Bose–Hubbard model on the tetragonal lattice at filling 1/3

Each site of the infinite tetragonal lattice (square layers directly above one another) holds any number of bosons, n = b†b. A site has 4 in-plane bonds and 2 interlayer bonds.
H = −Σ_in-plane K_ij − ¼ Σ_interlayer K_ij + Σ u_i, with K_ij = b_i†b_j + h.c. and u = 20n(n − 1).
Bound e, the lowest energy per site at mean density ⟨n⟩ = 1/3.

Bounds and percentage ranges are rounded outwards (lower ends down, upper ends up). Gaps and other percentages come from the printed numbers.

Anderson's bound writes H as a sum of overlapping cluster Hamiltonians h, each at least its lowest level. A chemical potential handles the density: replacing u by v = u + 4.5n shifts e by 1.5. Each h conserves N = Σ n, so small N can be diagonalized (levels at or near the minimum are rounded down, to certified floors). For the tail of large N, h is bounded by a sum of one-site floors, since ±K_ij ≤ n_i + n_j.
An in-plane bond has h = −K₁₂ + (2/9)(v₁ + v₂). On |1, 1⟩, |2, 0⟩ (symmetrized) it is [2, −2; −2, 98/9]. For N = 0…2 the lowest levels are 0, −0.0001, 1.571. For whole n the floor is (40/9)n² − (40/9)n ≥ 0 on each end, so h ≥ 0 for all N.
An interlayer bond has 1/4 times the h of an in-plane bond.
So e ≥ −1.5 + 2 × (−0.0001) − 0.0001 ≥ −1.501.

For the star of bonds around a site, let h be 0.51u + 1.24n at the centre, plus the mean of 0.43u + 0.91n − 2K over its 4 in-plane neighbours, plus the mean of 0.06u + 0.06n − 0.25K over its 2 interlayer neighbours. For N = 0…5 the lowest levels are 0, −0.407, −0.4979, −0.496, −0.43, −0.233, and none is below 0.175 from there to N = 8. For whole n the floor is 10.2n² − 11.21n ≥ 2n − 3.01 on the centre, 2.15n² − 2.4225n ≥ 2n − 2.2725 on each of 4 tips and 0.6n² − 0.695n ≥ 2n − 2.99 on each of 2 tips, so h ≥ 2N − 18.08, which is at least −0.08 from N = 9 on. The stars add up to H with u replaced by u + 2.21n, so e ≥ −221/300 − 0.4979 ≥ −1.235.

Trial states bound e from above. The best Gutzwiller product of one-site states that was found has probabilities P(0), P(1), … ≈ 0.668, 0.330, 0.002, <0.001, … with |⟨b⟩| = 0.50. From its unrounded amplitudes, on-site energy 0.0664 and hopping −1.1375 give e ≤ −1.071. Products of clusters of 2 sites, holding 1/4 of the in-plane bonds, give −1.082. Those of 4 sites, holding 1/2 of the in-plane bonds, give −1.094.

In the table, a cluster's bonds first have equal weights within a class, each with its share of its ends. Then each u, n and bond gets its own weight. The chemical potential is optimized for every entry. Sectors up to the listed N are certified one by one, on symmetric states, which hold the lowest level by Perron–Frobenius. A double star is a bond and every bond that touches it. Gaps from the reweighted bounds to −1.094 are relative to T = 1.16, the size of the hopping energy in the cluster product.
clusters | sites | N ≤ | states in the largest sector | e ≥ (equal) | e ≥ (reweighted) | gap | seconds
bonds | 2, 2 | 24 | 13 | −1.501 | −1.501 | 35% | 0.2
4-rings | 4, 4 | 5 | 14 | −1.354 | −1.318 | 19% | 0.09
stars | 7 | 8 | 267 | −1.246 | −1.234 | 12% | 0.3
double stars | 12, 12 | 15 | 152481 | −1.220 | −1.193 | 8.5% | 160

Once averaged over the lattice's symmetries, a state has the same ⟨n⟩, ⟨u⟩ and ⟨K⟩ throughout each class, and reweighting exploits that. The optimum of the equally weighted double stars has these uncertified averages (leaving out a cluster whose bonds' best weights are nearly 0, where any missing share lies):
part | averages | its best share of the class's u or K
α: 2 sites of degree 6 | ⟨n⟩ = 0.33, ⟨u⟩ = 0.046 | 0.62
β: 6 sites of degree 1 | ⟨n⟩ = 0.32, ⟨u⟩ = 0.040 | 0.31
γ: 4 sites of degree 1 | ⟨n⟩ = 0.29, ⟨u⟩ = 0.044 | 0.06
1 in-plane bond α–α | ⟨K⟩ = 0.46 | 0.28
6 in-plane bonds α–β | ⟨K⟩ = 0.57 | 0.72
4 interlayer bonds α–γ | ⟨K⟩ = 0.48 | 0.99
After reweighting, ⟨u⟩ = 0.050 on sites, ⟨K⟩ = 0.56 on in-plane bonds and ⟨K⟩ = 0.50 on interlayer bonds. Leaving the weights of n, of u or of the bonds unoptimized gives −1.208, −1.201 or −1.220. With all weights free, also making equivalent sites agree on every P(n) up to n = 4 adds nothing visible. Thus −1.193 ≤ e ≤ −1.094, and the Gutzwiller bound is too high by 1.9% to 11% of T.

With the hopping scaled by s, using reweighted stars:
s | e ≥ | Gutzwiller e ≤ | its largest |⟨b⟩|
1/4 | −0.299 | −0.254 | 0.48
1/2 | −0.605 | −0.518 | 0.49
3/4 | −0.917 | −0.790 | 0.50
5/4 | −1.557 | −1.359 | 0.51
3/2 | −1.884 | −1.654 | 0.52
2 | −2.549 | −2.263 | 0.53
As e is concave in s, the true hopping energy at s = 1 is at least (−2.549 + 1.094)/1 = −1.455 and at most (−1.094 + 0.299)/0.75 = −1.06.